A quadrilateral in the magnetic field B = 1

The vertices are (0, 0), (6, 0), (5, 5) and (0, 4). Bound the lowest eigenvalue λ₁ of the continuum (−i∇ − A)², with curl A = B and hard walls.

Bounds, including that on |A|, are rounded outwards (lower ones down, upper ones up). Percentages come from the printed bounds.

The flux is 1×25/2π = 3.98 quanta. Take A = B(−0.5y + 1, 0.5x − 1.5).

corner | A/B | squared
(0, 0) | (1, −1.5) | 3.25
(6, 0) | (1, 1.5) | 3.25
(5, 5) | (−1.5, 1) | 3.25
(0, 4) | (−1, −1.5) | 3.25

So |A| ≤ 1.81B, and by the triangle inequality no √λₙ moves faster than 1.81 per unit of B. If the bound so carried for level n exceeds Ritz value n − 1, Lehmann–Goerisch restores tight lower bounds below n. Each step thus spends at least one level. At B = 0, where Lehmann–Goerisch starts the chain from Liu's bound on a higher level, 0.80961 ≤ λ₁ ≤ 0.80962. Each row carries one bound to the next field, checks it against the Ritz value below it, and encloses λ₁ there.

at the old B | new B | carried bound | Ritz | λ₁
λ₂₉ ≥ 17.19 | 0.01 | (√17.19 − 0.0181)² ≥ 17.04 | λ₂₈ ≤ 16.52 | 0.8096 to 0.8097
λ₂₄ ≥ 15.11 | 0.02 | (√15.11 − 0.0181)² ≥ 14.96 | λ₂₃ ≤ 13.76 | 0.8097 to 0.8098
λ₂₂ ≥ 13.53 | 0.03 | (√13.53 − 0.0181)² ≥ 13.39 | λ₂₁ ≤ 13.05 | 0.8099 to 0.8100
λ₂₀ ≥ 12.46 | 0.04 | (√12.46 − 0.0181)² ≥ 12.33 | λ₁₉ ≤ 11.91 | 0.8102 to 0.8103
λ₁₈ ≥ 11.70 | 0.09 | (√11.70 − 0.0905)² ≥ 11.08 | λ₁₇ ≤ 10.84 | 0.8127 to 0.8128
λ₁₇ ≥ 10.75 | 0.11 | (√10.75 − 0.0362)² ≥ 10.51 | λ₁₆ ≤ 10.21 | 0.8143 to 0.8144
λ₁₆ ≥ 10.13 | 0.15 | (√10.13 − 0.0724)² ≥ 9.674 | λ₁₅ ≤ 9.447 | 0.8183 to 0.8184
λ₁₅ ≥ 9.386 | 0.16 | (√9.386 − 0.0181)² ≥ 9.275 | λ₁₄ ≤ 9.131 | 0.8195 to 0.8196
λ₁₄ ≥ 9.085 | 0.19 | (√9.085 − 0.0543)² ≥ 8.760 | λ₁₃ ≤ 8.594 | 0.8236 to 0.8237
λ₁₃ ≥ 8.560 | 0.24 | (√8.560 − 0.0905)² ≥ 8.038 | λ₁₂ ≤ 7.922 | 0.8319 to 0.8320
λ₁₂ ≥ 7.906 | 0.27 | (√7.906 − 0.0543)² ≥ 7.603 | λ₁₁ ≤ 7.503 | 0.8378 to 0.8379
λ₁₁ ≥ 7.476 | 0.37 | (√7.476 − 0.181)² ≥ 6.518 | λ₁₀ ≤ 6.434 | 0.8623 to 0.8624
λ₉ ≥ 6.259 | 0.44 | (√6.259 − 0.1267)² ≥ 5.641 | λ₈ ≤ 5.577 | 0.8839 to 0.8840
λ₈ ≥ 5.566 | 0.5 | (√5.566 − 0.1086)² ≥ 5.065 | λ₇ ≤ 5.004 | 0.9051 to 0.9052
λ₇ ≥ 5.001 | 0.6 | (√5.001 − 0.181)² ≥ 4.224 | λ₆ ≤ 4.193 | 0.9461 to 0.9462
λ₆ ≥ 4.184 | 0.65 | (√4.184 − 0.0905)² ≥ 3.821 | λ₅ ≤ 3.758 | 0.9691 to 0.9692
λ₅ ≥ 3.755 | 0.75 | (√3.755 − 0.181)² ≥ 3.086 | λ₄ ≤ 3.055 | 1.019 to 1.020
λ₄ ≥ 3.053 | 0.86 | (√3.053 − 0.1991)² ≥ 2.396 | λ₃ ≤ 2.367 | 1.082 to 1.083
λ₃ ≥ 2.365 | 1 | (√2.365 − 0.2534)² ≥ 1.649 | λ₂ ≤ 1.597 | 1.17223 to 1.17224

After 19 steps with 461 quintic functions (4.9 s), 1.17223 ≤ λ₁ ≤ 1.17224, a width of 0.0028% of the magnetic shift, which is about 1.17224 − 0.80961 = 0.36263. Also 1.596 ≤ λ₂ ≤ 1.597. The Landau bound λ₁ ≥ B reaches 85% of λ₁, and the diamagnetic bound, which is the field-free 0.80961, reaches 69%. Uncertified, the field-free state has the position covariance C ≈ [0.987, 0.021; 0.021, 0.673], so its shift B² det C/tr C ≈ 0.400 in the best linear gauge is 1.10 times the true one.